A particle in a convex heptagon

The vertices are A(0, 0), B(4, 1), C(7, 2), D(8, 3), E(7, 8), F(2, 8) and G(0, 3). Bound the lowest eigenvalue λ of the continuum −∇² with hard walls.

Bounds are rounded outwards (lower ones down, upper ones up), and mean energies are rounded up. Gaps and errors come from the printed bounds.

Each side has a linear function d that vanishes on it, and a point's distance from it is d/|∇d|.

side | function | length | value at (4, 5) | length/distance
AB | d₁ = 4y − x | √17 | 16 | 17/16
BC | d₂ = 3y + 1 − x | √10 | 12 | 5/6
CD | d₃ = y + 5 − x | √2 | 6 | 1/3
DE | d₄ = 43 − 5x − y | √26 | 18 | 13/9
EF | d₅ = 8 − y | 5 | 3 | 5/3
FG | d₆ = 5x + 6 − 2y | √29 | 16 | 29/16
GA | d₇ = x | 3 | 4 | 3/4

The area is S = 47.5, the perimeter P = 27.184, and the last column adds up to Q = 7.9028. As 15d₂ + 13d₄ + 16d₆ = 670, the inradius is R ≤ 670/(15√10 + 13√26 + 16√29) ≤ 3.352. With j = 2.4048255… the first zero of J₀, the classical inequalities for convex regions give:

name | inequality | bound
Hersch | λ ≥ (π/2R)² | 0.2195
Makai | λ ≥ (πP/4S)² | 0.2020
Faber–Krahn | λ ≥ πj²/S | 0.3824
Pólya–Szegő | λ ≤ j²Q/2S | 0.4811
Pólya | λ ≤ (πP/2S)² | 0.8082

Next, |∇ψ|² = (8/9)(∂yψ)² + (1/18)(3∂xψ − ∂yψ)² + (1/18)(3∂xψ + ∂yψ)². The longest chords in these directions are (15/2)×(0, 1) (between F and (2, 1/2)), (40/17)×(3, −1) (between D and (16/17, 91/17)) and (8/3)×(3, 1) (between D and (0, 1/3)). On a chord t×v, the squared derivative along v costs at least π²/t², so λ ≥ π²(32/2025 + 289/28800 + 1/128) ≥ 0.3321.

Barta's bound is the infimum of −∇²φ/φ for a positive φ. With φ = d₁^0.7 d₂^0.3 d₃^0.1 d₄^0.8 d₅^0.8 d₆^0.6 d₇^0.4 that ratio is

3.57/d₁² + 2.1/d₂² + 0.18/d₃² + 4.16/d₄² + 0.16/d₅² + 6.96/d₆² + 0.24/d₇² − 5.46/(d₁d₂) − 0.7/(d₁d₃) − 1.12/(d₁d₄) + 4.48/(d₁d₅) + 10.92/(d₁d₆) + 0.56/(d₁d₇) − 0.24/(d₂d₃) − 0.96/(d₂d₄) + 1.44/(d₂d₅) + 3.96/(d₂d₆) + 0.24/(d₂d₇) − 0.64/(d₃d₄) + 0.16/(d₃d₅) + 0.84/(d₃d₆) + 0.08/(d₃d₇) − 1.28/(d₄d₅) + 22.08/(d₄d₆) + 3.2/(d₄d₇) − 1.92/(d₅d₆) − 2.4/(d₆d₇).

Exact Bernstein coefficients on 14 triangles show it to be at least 0.301. At (4.2, 4.6), where d = (14.2, 10.6, 5.4, 17.4, 3.4, 17.8, 4.2), it is 0.3019. This bound is below Faber–Krahn's.

Crouzeix–Raviart elements prove λ₂ ≥ 0.927, so Temple's bound is mean − variance/(0.927 − mean). The trial states are d₁d₂d₃d₄d₅d₆d₇ times a polynomial. The mean energy and variance below belong to the polynomial that is best for Temple, and Rayleigh's upper bound has its own.

degree | terms | mean | variance | Temple | Rayleigh | gap/Rayleigh | time
0 | 1 | 0.5277 | 0.1165 | 0.2359 | 0.5277 | 55% | 10 ms
1 | 3 | 0.5095 | 0.10906 | 0.2482 | 0.4811 | 48% | 10 ms
2 | 6 | 0.5391 | 0.0796 | 0.3338 | 0.4558 | 27% | 10 ms
4 | 15 | 0.5388 | 0.0704 | 0.3574 | 0.4370 | 18% | 20 ms
6 | 28 | 0.5369 | 0.06722 | 0.3645 | 0.4296 | 15% | 40 ms
8 | 45 | 0.5354 | 0.0653 | 0.3686 | 0.4262 | 14% | 70 ms

Lehmann–Goerisch with 936 quintic finite-element functions gives 0.4223166 ≤ λ ≤ 0.4223169. Measured from the latter, Temple's error at degree 8 is about 14 times Rayleigh's. At B, with 175.6°, ψ grows as r^1.03, but these polynomials as r².